The saturation field of the spin-½ Heisenberg ladder with second-neighbour leg bonds

Each cell n ∈ ℤ has spins aₙ and bₙ of length ½ (ħ = 1), and

H = H₀ − h Sᶻ_total, with H₀ = Σₙ [aₙ·aₙ₊₁ + bₙ·bₙ₊₁ − 2 aₙ·bₙ + 2 (aₙ·aₙ₊₂ + bₙ·bₙ₊₂)].

Bracket h_sat, the least h at which the polarized state is a ground state.

Upper bounds are rounded up.

The polarized state has ⟨H₀⟩ = 2 × 1/4 − 2 × 1/4 + 2 × 2 × 1/4 = 1 per cell. A magnon (one spin lowered by a step) of momentum k costs an eigenvalue of h + T, where the Hermitian matrix T has

T_aa = −2 + cos k + 2 cos 2k, T_bb = −2 + cos k + 2 cos 2k, T_ab = −1.

With u = cos k, det(h + T) = (h + 4u² + u − 5)(h + 4u² + u − 3). This is h(h + 2) at k = 0 and h(h − 2) at k = π. Over all k, the largest root in h occurs at cos k = −1/8. Below it a magnon lowers the energy, so h_sat ≥ h₁ = 5.0625, where det(h + T) = 16(u + 0.125)²(u² + 0.25u + 33/64).

For each spin let ν = ½ − Sᶻ and β = S⁺. Then, summing the quadratic form over sites, H = const + β†(h + T)β + V, with

V = Σₙ [ν(aₙ)ν(aₙ₊₁) + ν(bₙ)ν(bₙ₊₁) − 2 ν(aₙ)ν(bₙ) + 2 [ν(aₙ)ν(aₙ₊₂) + ν(bₙ)ν(bₙ₊₂)]].

Magnons attract through ν(aₙ)ν(bₙ), so h₁ might not suffice.

From above, H is the sum of the translates of

K = (1/2) (a₂·a₃ + a₃·a₄ + b₁·b₂ + b₂·b₃) − a₂·b₂ − a₃·b₃ + 2 (a₂·a₄ + b₁·b₃) − h[(1/3) (aᶻ₂ + aᶻ₃ + aᶻ₄ + bᶻ₁ + bᶻ₂ + bᶻ₃)],

whose polarized state lies below all its states with 1, 2, 3 and 4 magnons beyond h ≈ 6.2692, 6.209, 4.178 and 3.104 respectively (no larger number needs more than the highest of these), so h_sat ≤ 6.270. Adding to K the best terms that cancel between translates gives 5.06251.

So 5.0625 ≤ h_sat ≤ 5.06251, which is within 0.00001 of h₁. The upper bound comes from K with the best terms added, by a separate certificate that is not printed.

With coupling g on aₙ·aₙ₊₂ + bₙ·bₙ₊₂, the cluster b₁…a₅ confirms each h₁ as h_sat to 0.00001:

g | h₁ | reached at
0.5 | 2.25 | cos k = −1/2
1 | 3.125 | cos k = −1/4
3 | 169/24 ≈ 7.0417 | cos k = −1/12
4 | 9.03125 | cos k = −1/16
6 | 625/48 ≈ 13.0208 | cos k = −1/24